Raising a lower bound a few operators at a time: 6 electrons in 6 orbitals of nitrosyl chloride

Nitrosyl chloride (ClNO, SMILES O=NCl). Bond lengths in Å: O–N 1.16; N–Cl 1.79. We keep 6 electrons in 6 localized RHF/cc-pVDZ orbitals, and freeze the other 26. Filled in the mean field: 1 = sp(N), 2 = σ(N–Cl), 3 = π(O–N). Empty: 4 = π*(O–N), 5 = σ*(N–Cl), 6 = outer sp(N). Outer orbitals lie beyond the valence shells.

Let a_p and b_p remove an up and a down electron from orbital p, and E_pq = a_p†a_q + b_p†b_q. Then H = Σ h_pq E_pq + ½ Σ (pq|rs) (E_pq E_rs − δ_qr E_ps) is defined by these rounded integrals, with h_pq = h_qp and (pq|rs) = (qp|rs) = (rs|pq). Any others are set to zero. That can drop small repulsion integrals, apart from their mean field, which we add to h. With that and the rounding, this H is only a model of the active space. Energies are in millihartree.
h11 = −3411, h22 = −3054, h33 = −2908, h44 = −2758, h55 = −2544, h66 = −1710, h12 = −238, h15 = −64, h16 = 502, h25 = −562, h26 = −108, h34 = 403, h56 = −1
(11|11) = 815, (11|22) = 471, (11|33) = 460, (11|44) = 558, (11|55) = 514, (11|66) = 639, (22|22) = 614, (22|33) = 372, (22|44) = 421, (22|55) = 535, (22|66) = 396, (33|33) = 601, (33|44) = 574, (33|55) = 412, (33|66) = 386, (44|44) = 604, (44|55) = 464, (44|66) = 454, (55|55) = 532, (55|66) = 425, (66|66) = 554
(12|12) = 33, (13|13) = 33, (14|14) = 71, (15|15) = 52, (16|16) = 134, (25|25) = 151, (34|34) = 181, (45|45) = 20, (46|46) = 20, (56|56) = 18
(11|15) = −22, (11|16) = −194, (11|25) = 170, (11|26) = 28, (11|34) = −161, (22|12) = 47, (22|15) = 50, (22|16) = −75, (22|25) = 36, (22|26) = 22, (22|34) = −92, (33|16) = −79, (33|25) = 112, (33|26) = 15, (33|34) = 54, (44|16) = −121, (44|25) = 135, (44|26) = 19, (44|34) = −20, (55|12) = 28, (55|15) = 27, (55|16) = −107, (55|25) = 81, (55|26) = 16, (55|34) = −85, (66|15) = −24, (66|16) = −117, (66|25) = 116, (66|26) = 20, (66|34) = −115
(12|15) = 38, (12|25) = 15, (13|14) = −47, (14|46) = −20, (16|25) = −68, (16|34) = 60, (16|56) = −16, (24|45) = 15, (25|34) = −48

E₀ is the lowest energy of this finite-basis H for 6 electrons with total spin 0. ⟨H⟩ is linear in the moments γ_pq = ⟨E_pq⟩ and Γ(pq|rs) = ⟨E_pq E_rs⟩ − δ_qr γ_ps, the spin-free one- and two-electron reduced density matrices (RDMs). As H is real, we can take the state to be real, with γ_pq = γ_qp and Γ(pq|rs) = Γ(rs|pq) = Γ(qp|sr). Minimizing ⟨H⟩ over all values of the moments that meet a chosen set of necessary conditions is a semidefinite program, and gives a lower bound (the variational 2-RDM method, or bootstrap).

Our operators are the excitations E_pq, the triplet excitations M_pq = √6 b_p†a_q, the singlet pairs S_pq = b_q a_p + b_p a_q, the triplet pairs T_pq = √6 a_q a_p, the hole pairs S† and T†, and c_p = √2 a_p and c†. The square roots only clear fractions. Averaging a state over all directions of its spin leaves γ and Γ unchanged, so we always do so, for trial states too. Then γ and Γ determine the averages of our operators' products. Normal ordering gives
⟨E_pq†E_rs⟩ = δ_pr γ_qs + Γ(qp|rs)
⟨M_pq†M_rs⟩ = 3δ_pr γ_qs − Γ(qp|rs) − 2Γ(qs|rp)
⟨S_pq†S_rs⟩ = Γ(pr|qs) + Γ(ps|qr)
⟨T_pq†T_rs⟩ = Γ(pr|qs) − Γ(ps|qr)
For holes, add 2δ_pq w_rs + 2δ_rs w_pq − δ_ps w_rq − δ_rq w_ps to each Γ(pq|rs), where w = δ − γ.

The N-representability conditions that we impose are:
- Sum rules, two for the number of electrons and one for the total spin: Σ γ_pp = 6, Σ_r Γ(pq|rr) = 5γ_pq and Σ_r Γ(pr|rq) = −γ_pq.
- Box bounds: 0 ≤ γ_pp ≤ 2, 0 ≤ Γ(pp|qq) ≤ 4, and any other γ is within ±1 and Γ within ±2.
- ⟨A†A⟩ ≥ 0 for each single operator A above.
- The square O†O has ⟨O†O⟩ ≥ 0 for every real combination O of the operators in a chosen basis, so that their moment matrix ⟨A†B⟩ is positive semidefinite. It has a block for each type of operator, and the constant 1 counts as type E. Complete blocks give the P (S, T), Q (S†, T†) and G (E, M) conditions.

This H is small enough to diagonalize, so we do that first. To make a trial state, we take the main kets of the exact lowest state, and optimize and round their amplitudes. This trial state, which we don't normalize, gives an upper bound. In its kets, pq creates the singlet pair a_p†b_q† + a_q†b_p†, and pp creates a_p†b_p†.
ψ = 500|11 22 33⟩ − 101|11 22 44⟩ − 59|11 33 55⟩ − 27|22 33 44⟩ − 23|22 33 66⟩ − 19|22 33 55⟩ + 13|11 44 55⟩ − 12|12 33 55⟩ + 12|16 25 33⟩ + 11|11 25 34⟩ − 11|16 22 34⟩ − 10|11 22 34⟩ − 5|12 33 44⟩ + 5|22 44 66⟩ + 4|22 44 55⟩ + 4|33 55 66⟩ + 3|12 44 55⟩ + 3|16 22 33⟩ − 3|16 22 44⟩ − 3|16 25 44⟩ + 3|33 44 55⟩ + 2|16 34 55⟩ − |25 34 66⟩
Its energy is U ≈ −11718.080, and its correlation energy, counted from its first ket, is 82. The orbitals hold 1.98, 1.97, 1.92, 0.09, 0.04 and 0.01 electrons, each rounded separately. By the gap we mean U minus the lower bound, and by a gain or loss a rise or fall of the lower bound. We also solve with complete blocks beforehand, and use that bound and E₀ to judge our progress and decide when to stop.

We start from the 111 operators that come nearest to annihilating ψ, and add 3 by a quick search that, after each solve, takes the candidate with the highest estimated gain per operator. That gives this basis:
Block E: all but the constant, E11, E22, E33, E41, E42, E51, E53, E61, E62 and E63
Block M: all but M41, M42, M43, M51, M52, M53, M61, M62 and M63
Block S: all but S12, S13, S22, S23 and S33
Block S†: all but S44†, S45†, S46†, S55†, S56† and S66†
Block T: all but T12, T13 and T23
Block T†: all but T45†, T46† and T56†
Block c: c4, c5, c6
Block c†: c1†, c2†, c3†
The bound is then −11813.8.

At each step we look for single operators or small groups that would rule out the current minimizer, and shortlist them, mainly by cheap estimates that use ψ. We try each candidate by solving again, and keep the one that raises the bound most per operator. Those that we show or work through are picked afterwards: the winner, and a sample that favours large gains and violations. Choices are made before rounding, and ties or very near ties are broken arbitrarily. Gains, losses and computed bounds follow from the rounded gaps, so a very small gain or loss shows as zero. Moments, matrix entries, weights and other diagnostics are each rounded from unrounded values, so they can disagree in the last digits, or show as zero when small. Numbers are computed in floating point unless they are called proved. Proved bounds are rounded outwards, and the windows between them come from the printed numbers, as do percentages. By the minimizer we mean the optimal moments, taken near their analytic centre if they aren't unique.

The dual solution is a certificate: it writes ⟨H⟩ as the bound plus nonnegative terms, such as weighted squares. A term's slack is its value in ψ, so the slacks add up to the gap and show where the bound, or ψ, falls short. In a tight certificate, an operator's square can therefore have a large weight only if the operator nearly annihilates ψ. A certificate's split into squares isn't unique, so squares that we quote in different places can come from different splits. If a square averages to −v at the minimizer, forcing it up to zero should raise the bound by about kv²/2, where k is its stiffness. A new operator often gains more than that, since it allows other squares too. One extra solve gives the stiffness of every square: 1/k = gᵀ(∇²Φ)⁻¹g, where g is the gradient of that average with respect to the independent moments, and Φ = −μ Σ log det is the interior-point solver's barrier, summed over the blocks and scalar inequalities, at the central path's point with μ = gap/200.

Step 1. The gap is 95.7. We try 25 candidates, and show 7.
Slack in each block or other part of the certificate, leaving out any that rounds to zero: E 40, M 7, S 34, S† 15.
(a) The minimizer has Γ(34|34) = −0.71 (−0.39 in ψ; coefficient 181 in ⟨H⟩, counting every term with this moment), Γ(33|33) = 1.65 and Γ(44|44) = 0.15. For O = S44 + 0.4 S33,
⟨O†O⟩ = 2Γ(44|44) + 0.32Γ(33|33) + 1.6Γ(34|34) = 0.30 + 0.53 − 1.14 = −0.31, against 0.16 in ψ.
Adding S33 would give the enlarged matrix the lowest eigenvalue −0.51, whose eigenvector's square has stiffness 58, which suggests a gain of 7.5. It gains 30.1.
(b) The minimizer has Γ(25|25) = −0.50 (−0.23 in ψ; coefficient 151 in ⟨H⟩) and Γ(16|25) = 0.21 (0.10 in ψ; coefficient −136 in ⟨H⟩). For A = E16, B = E25, C = E52 and D = E61,
⟨A†A⟩ = γ66 + Γ(16|61) = 0.034
⟨A†B⟩ = Γ(16|52) = −0.055, ⟨B†B⟩ = γ55 + Γ(25|52) = 0.131
⟨A†C⟩ = Γ(16|25) = 0.208, ⟨B†C⟩ = Γ(25|25) = −0.501, ⟨C†C⟩ = γ22 + Γ(25|52) = 1.93
⟨A†D⟩ = Γ(16|16) = −0.24, ⟨B†D⟩ = Γ(16|25) = 0.21, ⟨C†D⟩ = Γ(16|52) = −0.05, ⟨D†D⟩ = γ11 + Γ(16|61) = 1.95
So O = A − B − 0.4C + 0.2D has ⟨O†O⟩ = −0.077, against 0.15 in ψ.
Adding E61 would give eigenvalue −0.049 and stiffness 6700, so we expect 8.0. It gains 14.8.
(c) The minimizer has Γ(25|25) = −0.50 (−0.23 in ψ; coefficient 151 in ⟨H⟩), Γ(22|22) = 1.82 and Γ(55|55) = 0.05. For O = S55 + 0.3 S22,
⟨O†O⟩ = 2Γ(55|55) + 0.18Γ(22|22) + 1.2Γ(25|25) = 0.100 + 0.328 − 0.600 = −0.172, against 0.14 in ψ.
Adding S22 would give eigenvalue −0.25 and stiffness 130, so we expect 4.1. It gains 13.0.
Gains from other candidates: M43 → 15.5; M52 → 7.6; S44† → 41.2; S55† → 19.1.
We keep S44†, which puts a singlet pair into π*(O–N). To see why S33† and S44† go together, note that S33†|11 22 44⟩ = S44†|11 22 33⟩. These kets have amplitudes −101 and 500 in ψ, so they cancel in S33† + 0.2 S44†. Its square averages to 0.0003 in ψ, against 0.16 for S33† alone. The new certificate has S44† in the square of S33† + 0.49 S11† + 0.27 S44† − 0.25 S16† + …, with weight 100, and its cross terms with S44† supply 109 of the coefficient 181 of Γ(34|34) in ⟨H⟩.

Step 2. The gap is 54.5. We try 25 candidates, and show 9.
(a) The minimizer has Γ(22|22) = 1.84 (1.96 in ψ), Γ(25|25) = −0.47 (−0.23 in ψ; coefficient 151 in ⟨H⟩), γ22 = 1.909, γ55 = 0.10 and Γ(55|55) = 0.07. For O = S22† + 0.2 S55†,
⟨O†O⟩ = [4 − 4γ22 + 2Γ(22|22)] + 0.04[4 − 4γ55 + 2Γ(55|55)] + 0.8Γ(25|25) = 0.044 + 0.150 − 0.376 = −0.182, against 0.026 in ψ.
Adding S55† would give eigenvalue −0.33 and stiffness 180, so we expect 10. It gains 18.6.
(b) The minimizer has Γ(25|25) = −0.47 (−0.23 in ψ; coefficient 151 in ⟨H⟩) and Γ(16|25) = 0.19 (0.10 in ψ; coefficient −136 in ⟨H⟩). For A = E16, B = E25, C = E52 and D = E61,
⟨A†A⟩ = γ66 + Γ(16|61) = 0.036
⟨A†B⟩ = Γ(16|52) = −0.049, ⟨B†B⟩ = γ55 + Γ(25|52) = 0.117
⟨A†C⟩ = Γ(16|25) = 0.186, ⟨B†C⟩ = Γ(25|25) = −0.471, ⟨C†C⟩ = γ22 + Γ(25|52) = 1.93
⟨A†D⟩ = Γ(16|16) = −0.24, ⟨B†D⟩ = Γ(16|25) = 0.19, ⟨C†D⟩ = Γ(16|52) = −0.05, ⟨D†D⟩ = γ11 + Γ(16|61) = 1.96
So O = A − B − 0.3C + 0.2D has ⟨O†O⟩ = −0.057, against 0.075 in ψ.
Adding E61 would give eigenvalue −0.052 and stiffness 6500, so we expect 8.8. It gains 15.9.
(c) The minimizer has γ55 = 0.096, Γ(22|55) = 0.04 and Γ(25|52) = 0.02. For O = M25 − 0.2 M52,
⟨O†O⟩ = [3γ55 − 2Γ(22|55) − Γ(25|52)] + 0.04[3γ22 − 2Γ(22|55) − Γ(25|52)] + 1.2Γ(25|25) = 0.188 + 0.225 − 0.564 = −0.151, against 0.043 in ψ.
Adding M52 would give eigenvalue −0.22 and stiffness 10, so we expect 0.2. It gains 6.0.
Gains from other candidates: the constant → 1.8; E11 → 1.5; E22 → 1.5; M43 → 2.4; S12 → 0.8; S22 → 13.3.
We keep S55†, which puts a singlet pair into σ*(N–Cl). Note that S22†|11 33 55⟩ = S55†|11 22 33⟩. These kets have amplitudes −59 and 500 in ψ, so they cancel in S22† + 0.12 S55†. Its square averages to 0.00014 in ψ, against 0.055 for S22† alone. The new certificate has S55† in the square of S22† + 0.44 S11† − 0.35 S16† + 0.17 S55† + …, with weight 112, and its cross terms with S55† supply 77 of the coefficient 151 of Γ(25|25) in ⟨H⟩.

Step 3. The gap is 35.9. We try 26 candidates.
Slack by part: E 15.9, M 5.5, S 9.0, S† 5.1, T 0.1, T† 0.3.
As a check, we then solve for each operator not yet in block E, with these gains: the constant → 2.0; E11 → 1.6; E22 → 1.9; E33 → 2.4; E41 → 0.6; E42 → 0.0; E51 → 1.1; E53 → 0.0; E61 → 18.3; E62 → 0.1; E63 → 0.1.
And for each not yet in block M: M41 → 2.0; M42 → 0.1; M43 → 2.0; M51 → 1.1; M52 → 0.5; M53 → 0.0; M61 → 0.3; M62 → 0.0; M63 → 0.0.
And for each not yet in block S: S12 → 0.2; S13 → 0.0; S22 → 3.2; S23 → 0.0; S33 → 5.4.
And for each not yet in block S†: S45† → 0.0; S46† → 0.0; S56† → 0.1; S66† → 7.0.
The same check in blocks T and T† gives only gains that round to zero.
The best of these is also the best of our candidates. We keep E61, which moves an electron from sp(N) to outer sp(N). Note that E16|22 33 66⟩ = E61|11 22 33⟩. These kets have amplitudes −23 and 500 in ψ, so they cancel in E16 + 0.046 E61. Its square averages to 0.0086 in ψ, against 0.013 for E16 alone. The new certificate has E61 in the square of E16 − 0.42 E25 + 0.27 E34 + 0.11 E61 + …, with weight 456, and its cross terms with E61 supply 101 of the coefficient 134 of Γ(16|16) in ⟨H⟩.

Step 4. The gap is 17.61. We try 25 candidates, and show 11.
Slack by part: E 7.7, M 3.4, S 1.0, S† 5.2, T 0.1, T† 0.2.
Terms with most slack, taking at most one from each block: the square of E25 − 0.99 E16 − 0.46 E34 + 0.24 E52 + … with weight 155 has 2.7; the square of S11† − 0.25 S16† − 0.25 S34† + 0.17 S22† + … with weight 141 has 2.6.
(a) The minimizer has Γ(33|34) = −0.14 (−0.04 in ψ; coefficient 108 in ⟨H⟩), Γ(34|44) = −0.006 (0.008 in ψ; coefficient −40 in ⟨H⟩), Γ(34|34) = −0.413 (−0.386 in ψ; coefficient 181 in ⟨H⟩), Γ(33|33) = 1.89, Γ(33|44) = 0.01, Γ(34|43) = 0.00 and Γ(44|44) = 0.071. For O = S44 + 0.8 S34 + 0.3 S33,
⟨O†O⟩ = 2Γ(44|44) + 0.64[Γ(33|44) + Γ(34|43)] + 0.18Γ(33|33) + 3.2Γ(34|44) + 1.2Γ(34|34) + 0.96Γ(33|34) = 0.142 + 0.006 + 0.340 − 0.019 − 0.496 − 0.134 = −0.161, against 0.048 in ψ.
Adding S33 would give eigenvalue −0.11 and stiffness 15, so we expect 0.09. It gains 5.06.
(b) The minimizer has Γ(33|34) = −0.14 (−0.04 in ψ; coefficient 108 in ⟨H⟩) and γ34 = −0.12 (−0.03 in ψ; coefficient 806 in ⟨H⟩). For A = E34, B = E43, C = E33 and D = E52,
⟨A†A⟩ = γ44 + Γ(34|43) = 0.1091
⟨A†B⟩ = Γ(34|34) = −0.413, ⟨B†B⟩ = γ33 + Γ(34|43) = 1.90
⟨A†C⟩ = γ34 + Γ(33|34) = −0.262, ⟨B†C⟩ = Γ(33|34) = −0.14, ⟨C†C⟩ = γ33 + Γ(33|33) = 3.79
⟨A†D⟩ = Γ(25|34) = 0.129, ⟨B†D⟩ = Γ(25|43) = −0.05, ⟨C†D⟩ = Γ(25|33) = 0.17, ⟨D†D⟩ = γ22 + Γ(25|52) = 1.95
So O = A + 0.2B + 0.08C − 0.07D has ⟨O†O⟩ = −0.011, against 0.020 in ψ.
Adding E33 would give eigenvalue −0.033 and stiffness 2300, so we expect 1.3. It gains 3.08.
Gains from other candidates: E22 and E33 → 5.19; E51 → 1.05; M41 → 0.65; M43 → 1.81; M51 → 0.27; M52 → 0.61; S22 → 2.54; S46† → 0.00; S66† → 2.93.
We keep S33, which takes a singlet pair from π(O–N). Note that S44|11 22 44⟩ = S33|11 22 33⟩. These kets have amplitudes −101 and 500 in ψ, so they cancel in S44 + 0.2 S33. Its square averages to 0.012 in ψ, against 0.17 for S44 alone. The new certificate has S33 in the square of S44 + 0.74 S34 + 0.24 S33 + 0.11 S25 + …, with weight 49, and its cross terms with S33 supply 46 of the coefficient 181 of Γ(34|34) in ⟨H⟩.

Step 5. The gap is 12.55. We try 27 candidates, and show 10.
Terms with most slack: the square of S11† − 0.32 S34† − 0.26 S16† + 0.16 S25† + … with weight 128 has 2.2; the square of E16 − 0.95 E25 + 0.39 E34 − 0.21 E52 + … with weight 192 has 2.0.
(a) The minimizer has Γ(15|15) = −0.13 (−0.07 in ψ; coefficient 52 in ⟨H⟩), Γ(25|25) = −0.269 (−0.23 in ψ; coefficient 151 in ⟨H⟩), Γ(55|55) = 0.028 (0.033 in ψ), Γ(11|11) = 1.96, Γ(12|12) = 0.02 and Γ(22|22) = 1.94. For O = S55 + 0.1 S22 + 0.07 S11,
⟨O†O⟩ = 2Γ(55|55) + 0.02Γ(22|22) + 0.0098Γ(11|11) + 0.4Γ(25|25) + 0.28Γ(15|15) + 0.028Γ(12|12) = 0.056 + 0.039 + 0.019 − 0.108 − 0.036 + 0.001 = −0.029, against 0.011 in ψ.
Adding S22 would give eigenvalue −0.047 and stiffness 82, so we expect 0.09. It gains 0.88.
(b) The minimizer has Γ(11|11) = 1.961 (1.976 in ψ) and Γ(16|16) = −0.15 (−0.09 in ψ; coefficient 134 in ⟨H⟩). For A = S11†, B = S66†, C = S44† and D = S55†,
⟨A†A⟩ = 4 − 4γ11 + 2Γ(11|11) = 0.037
⟨A†B⟩ = 2Γ(16|16) = −0.298, ⟨B†B⟩ = 4 − 4γ66 + 2Γ(66|66) = 3.96
⟨A†C⟩ = 2Γ(14|14) = −0.26, ⟨B†C⟩ = 2Γ(46|46) = 0.01, ⟨C†C⟩ = 4 − 4γ44 + 2Γ(44|44) = 3.78
⟨A†D⟩ = 2Γ(15|15) = −0.27, ⟨B†D⟩ = 2Γ(56|56) = 0.02, ⟨C†D⟩ = 2Γ(45|45) = 0.00, ⟨D†D⟩ = 4 − 4γ55 + 2Γ(55|55) = 3.86
So O = A + 0.1B + 0.07C + 0.07D has ⟨O†O⟩ = −0.019, against 0.017 in ψ.
Adding S66† would give eigenvalue −0.022 and stiffness 2200, so we expect 0.53. It gains 2.47.
Gains from other candidates: E11 → 0.79; E11 and E22 → 2.46; E51 → 1.30; M41 → 0.13; M52 → 0.78; M63 → 0.00; S12 → 0.03; S13 → 0.00.
We keep S66†, which puts a singlet pair into outer sp(N). Note that S11†|22 33 66⟩ = S66†|11 22 33⟩. These kets have amplitudes −23 and 500 in ψ, so they cancel in S11† + 0.046 S66†. Its square averages to 0.017 in ψ, against 0.025 for S11† alone. The new certificate has S66† in the square of S11† − 0.2 S34† + 0.2 S25† + 0.06 S66† + …, with weight 164, and its cross terms with S66† supply 36 of the coefficient 134 of Γ(16|16) in ⟨H⟩.

Step 6. The gap is 10.08. We try 25 candidates, and show 7.
add | lowest eigenvector of the enlarged matrix | eigenvalue −v | eigenvector's square in ψ | k | kv²/2 | gain
E11 | 0.6 E25 − 0.6 E34 + 0.4 E16 − 0.07 E11 + … | −0.018 | 0.016 | 2900 | 0.47 | 1.00
E11, E22, E51 | 0.6 E25 − 0.5 E34 − 0.3 E15 − 0.3 E55 + … | −0.032 | 0.020 | 610 | 0.31 | 3.36
E51 | 0.6 E15 − 0.5 E25 − 0.4 E56 + 0.08 E51 + … | −0.012 | 0.012 | 1700 | 0.12 | 1.38
M52 | 0.7 M25 − 0.4 M44 − 0.3 M15 − 0.1 M52 + … | −0.050 | 0.022 | 2.9 | <0.01 | 0.68
S22 | 0.9 S55 − 0.3 S25 + 0.2 S15 + 0.1 S22 + … | −0.046 | 0.013 | 530 | 0.56 | 0.74
S45† | 0.7 S14† + 0.7 S23† − 0.2 S13† − 0.06 S45† + … | −0.0034 | 0.0086 | 4.3 | <0.01 | 0.00
T56† | 0.9 T25† + 0.4 T15† − 0.2 T12† − 0.019 T56† + … | −0.0017 | 0.0035 | 630 | <0.01 | 0.03
We keep E51, which moves an electron from sp(N) to σ*(N–Cl).

Step 7. The gap is 8.70. We try 26 candidates, and show 9.
add | eigenvector | −v | in ψ | k | kv²/2 | gain
1 | 0.7 E34 − 0.6 E25 + 0.2 E15 + 0.1 + … | −0.013 | 0.011 | 2900 | 0.25 | 0.83
E11 | 0.7 E34 − 0.6 E25 + 0.2 E15 + 0.06 E11 + … | −0.012 | 0.010 | 3100 | 0.22 | 0.70
E11, E22 | 0.6 E34 − 0.5 E25 + 0.3 E22 + 0.3 E55 + … | −0.023 | 0.011 | 2600 | 0.69 | 1.98
E22 | 0.7 E34 − 0.6 E25 + 0.2 E15 + 0.06 E22 + … | −0.015 | 0.013 | 2400 | 0.27 | 0.91
M41 | 0.8 M36 − 0.4 M45 + 0.2 M14 − 0.05 M41 + … | −0.0043 | 0.023 | 3.4 | <0.01 | 0.00
M43 | 0.6 M34 − 0.4 M26 − 0.4 M22 − 0.2 M43 + … | −0.015 | 0.011 | 0.28 | <0.01 | 0.05
M52 | 0.8 M25 − 0.4 M44 + 0.4 M33 − 0.1 M52 + … | −0.038 | 0.012 | 10 | 0.01 | 0.65
S22 | 0.9 S55 − 0.2 S25 − 0.2 S34 + 0.1 S22 + … | −0.045 | 0.010 | 310 | 0.31 | 0.54
T56† | 0.9 T25† − 0.3 T12† + 0.3 T15† − 0.019 T56† + … | −0.0018 | 0.0018 | 15000 | 0.02 | 0.05
We keep E11 and E22. The new certificate has E11 in the square of E25 + 0.49 E66 − 0.45 E55 + 0.4 E11 + …, with weight 82.

Step 8. The gap is 6.72. We try 24 candidates, and show 9.
Slack by part: E 2.3, M 1.6, S 0.8, S† 1.8, T† 0.2.
Terms with most slack: the square of E16 − 0.96 E25 + 0.56 E34 + 0.22 E43 + … with weight 189 has 0.9; the square of S11† − 0.65 S34† − 0.57 S33† − 0.18 S16† + … with weight 100 has 0.7.
(a) The minimizer has Γ(24|45) = −0.016 (0.001 in ψ; coefficient 30 in ⟨H⟩), γ22 = 1.96, γ44 = 0.100, γ55 = 0.040, Γ(22|55) = 0.015, Γ(25|25) = −0.247, Γ(25|44) = −0.002, Γ(25|52) = 0.006 and Γ(44|44) = 0.093. For O = M25 − 0.6 M44 − 0.1 M52,
⟨O†O⟩ = [3γ55 − 2Γ(22|55) − Γ(25|52)] + 0.36[3γ44 − 3Γ(44|44)] + 0.01[3γ22 − 2Γ(22|55) − Γ(25|52)] + 1.08[2Γ(24|45) + Γ(25|44)] + 0.6Γ(25|25) = 0.084 + 0.008 + 0.058 − 0.037 − 0.148 = −0.035, against 0.010 in ψ.
Adding M52 would give eigenvalue −0.040 and stiffness 31, so we expect 0.02. It gains 0.80.
(b) The minimizer has Γ(55|55) = 0.020 (0.033 in ψ) and γ55 = 0.0396 (0.0368 in ψ). For A = E55, B = E22, C = E56 and D = 1,
⟨A†A⟩ = γ55 + Γ(55|55) = 0.0591
⟨A†B⟩ = Γ(22|55) = 0.0147, ⟨B†B⟩ = γ22 + Γ(22|22) = 3.9168
⟨A†C⟩ = γ56 + Γ(55|56) = 0.0067, ⟨B†C⟩ = Γ(22|56) = 0.0067, ⟨C†C⟩ = γ66 + Γ(56|65) = 0.0075
⟨A†D⟩ = γ55 = 0.03957, ⟨B†D⟩ = γ22 = 1.96156, ⟨C†D⟩ = γ56 = 0.00461, ⟨D†D⟩ = 1
So O = A + 0.86B − 0.6C − 1.73D has ⟨O†O⟩ = −0.0023, against 0.0094 in ψ.
Adding the constant would give eigenvalue −0.0028 and stiffness 56000, so we expect 0.22. It gains 0.97.
Gains from other candidates: E33 → 0.97; M61 → 0.09; M63 → 0.00; S12 → 0.13; S22 → 0.52; S56† → 0.10; T56† → 0.04.
We keep the constant.

Step 9. The gap is 5.75. We try 20 candidates, and show 9.
(a) The minimizer has γ15 = 0.008 (0.000 in ψ; coefficient −128 in ⟨H⟩) and γ55 = 0.041 (0.037 in ψ). For A = T25†, B = T12†, C = T15† and D = T56†,
⟨A†A⟩ = 6 − 3γ22 − 3γ55 + Γ(22|55) − Γ(25|52) = 0.0044
⟨A†B⟩ = 3γ15 + Γ(12|25) − Γ(15|22) = 0.0027, ⟨B†B⟩ = 6 − 3γ11 − 3γ22 + Γ(11|22) − Γ(12|21) = 0.0076
⟨A†C⟩ = −3γ12 + Γ(12|55) − Γ(15|52) = −0.0114, ⟨B†C⟩ = −3γ25 + Γ(11|25) − Γ(12|51) = −0.0006, ⟨C†C⟩ = 6 − 3γ11 − 3γ55 + Γ(11|55) − Γ(15|51) = 0.045
⟨A†D⟩ = 3γ26 + Γ(25|56) − Γ(26|55) = 0.047, ⟨B†D⟩ = Γ(15|26) − Γ(16|25) = −0.131, ⟨C†D⟩ = 3γ16 + Γ(15|56) − Γ(16|55) = 0.04, ⟨D†D⟩ = 6 − 3γ55 − 3γ66 + Γ(55|66) − Γ(56|65) = 5.85
So O = A − 0.6B + 0.3C − 0.02D has ⟨O†O⟩ = −0.0018, against 0.0025 in ψ.
Adding T56† would give eigenvalue −0.0017 and stiffness 17000, so we expect 0.02. It gains 0.06.
(b) The minimizer has Γ(55|55) = 0.026 (0.033 in ψ), Γ(15|15) = −0.103 (−0.074 in ψ; coefficient 52 in ⟨H⟩), Γ(25|25) = −0.246 (−0.232 in ψ; coefficient 151 in ⟨H⟩), Γ(11|11) = 1.97, Γ(12|12) = 0.01 and Γ(22|22) = 1.96. For O = S55 + 0.1 S22 + 0.05 S11,
⟨O†O⟩ = 2Γ(55|55) + 0.02Γ(22|22) + 0.005Γ(11|11) + 0.4Γ(25|25) + 0.2Γ(15|15) + 0.02Γ(12|12) = 0.0520 + 0.0392 + 0.0099 − 0.0984 − 0.0206 + 0.0002 = −0.0177, against 0.0070 in ψ.
Adding S22 would give eigenvalue −0.029 and stiffness 520, so we expect 0.22. It gains 0.43.
Gains from other candidates: E41 → 0.03; M41 → 0.01; M43 → 0.05; M52 → 0.72; M53 → 0.01; M61 → 0.07; S56† → 0.10.
We keep M52, which moves an electron from σ(N–Cl) to σ*(N–Cl) and flips its spin. The new certificate has M52 in the square of M25 + 0.51 M22 + 0.31 M55 − 0.12 M52 + …, with weight 38, and its cross terms with M52 supply 28 of the coefficient 151 of Γ(25|25) in ⟨H⟩.

Step 10. The gap is 5.03. We try 21 candidates, and show 6.
Terms with most slack: the square of E34 + 0.9 E16 − 0.68 E25 + 1.08 + … with weight 173 has 0.9; the square of S11† − 0.4 S33† − 0.38 S34† + 0.13 S25† + … with weight 125 has 0.5; the square of M22 + 0.76 M55 + 0.76 M44 − 0.6 M11 + … with weight 45 has 0.38.
add | eigenvector | −v | in ψ | k | kv²/2 | gain
E53 | 0.6 E45 − 0.6 E36 + 0.4 E23 + 0.03 E53 + … | −0.00078 | 0.017 | 730 | <0.01 | 0.01
E62 | 0.8 E15 − 0.3 E16 + 0.3 E34 + 0.03 E62 + … | −0.0022 | 0.0020 | 23000 | 0.06 | 0.13
M43 | 0.7 M34 + 0.6 M25 + 0.2 M56 − 0.2 M43 + … | −0.028 | 0.0068 | 1.1 | <0.01 | 0.10
S12 | 0.5 S66 + 0.5 S44 + 0.4 S34 − 0.05 S12 + … | −0.0037 | 0.0090 | 5200 | 0.04 | 0.09
S22 | 0.8 S55 + 0.5 S34 + 0.1 S16 + 0.1 S22 + … | −0.018 | 0.0088 | 300 | 0.05 | 0.12
S56† | 0.8 S33† + 0.5 S12† − 0.2 S22† − 0.05 S56† + … | −0.0045 | 0.0063 | 1600 | 0.02 | 0.05
We keep E62, which moves an electron from σ(N–Cl) to outer sp(N).

With 11 operators added, the bound is −11722.98 and the gap is 4.90. We stop here, because little is left to gain in this way.

To judge what completing one block would gain, we can add up kv²/2 over the negative eigenvectors that it would have at the last minimizer:
block | lowest eigenvalue | Σ kv²/2 | gain
E | −0.0033 | <0.01 | 0.05
M | −0.026 | <0.01 | 0.30
S | −0.023 | 0.12 | 0.32
S† | −0.0063 | 0.02 | 0.05
T | −0.0000020 | <0.01 | 0.00
T† | −0.000025 | <0.01 | 0.00
Completing every block, which gives all of P, Q and G, would leave a gap of 4.20. Adding the T1 and T2 conditions as well, ⟨O†O + OO†⟩ ≥ 0 for every cubic O, would leave 0.654.

Call an orbital full if it holds over 1.5 electrons in ψ, empty if under 0.5, and otherwise half-full. This is what the bound loses when a whole class of operators is taken out of the basis, leaving aside the constant and any linear operators:
block | takes electrons from | puts them into | operators | loss
E | full | full | 8 | 3.00
E | empty | full | 9 | 719
E | full | empty | 5 | 700
E | empty | empty | 9 | 6.02
M | full | full | 9 | 2.85
M | empty | full | 9 | 1.86
M | empty | empty | 9 | 2.01
M | full | empty | 1 | 0.78
S | full, full | – | 2 | 1.97
S | empty, full | – | 9 | 0.65
S | empty, empty | – | 6 | 2.35
S† | – | full, full | 6 | 23.31
S† | – | empty, full | 9 | 4.29
S† | – | empty, empty | 3 | 18.21
T | empty, full | – | 9 | 0.10
T | empty, empty | – | 3 | 0.01
T† | – | full, full | 3 | 0.01
T† | – | empty, full | 9 | 0.55

The sum-of-squares certificate for the conditions that we chose, rounded to rational numbers and verified in exact arithmetic, proves E₀ ≥ −11722.98. These are some of its main squares:
weight | operator | slack
594 | E16 − 0.15 E25 + 0.1 E34 + 0.16 + … | 0.36
305 | E25 + 0.13 E52 − 0.11 E34 − 0.08 E22 + … | 0.31
225 | E34 − 0.33 E11 − 0.33 E66 + 1.24 + … | 0.64
206 | S11† − 0.12 S34† + 0.12 S25† − 0.09 S16† + … | 0.31
64 | S33† + 0.58 S34† + 0.2 S44† + 0.05 S16† + … | 0.26
26 | S44 − 0.41 S16 + 0.35 S34 + 0.24 S25 + … | 0.24
Since E16 takes an electron from the nearly empty outer sp(N), it nearly annihilates ψ, and its square averages to only 0.013 there.

With the trial state, we have proved −11722.98 ≤ E₀ ≤ −11718.08, a window of 4.90, or 6.0% of ψ's correlation energy. Our earlier diagonalization gave E₀ ≈ −11718.62, so the lower bound is off by 4.36 and the upper by 0.54.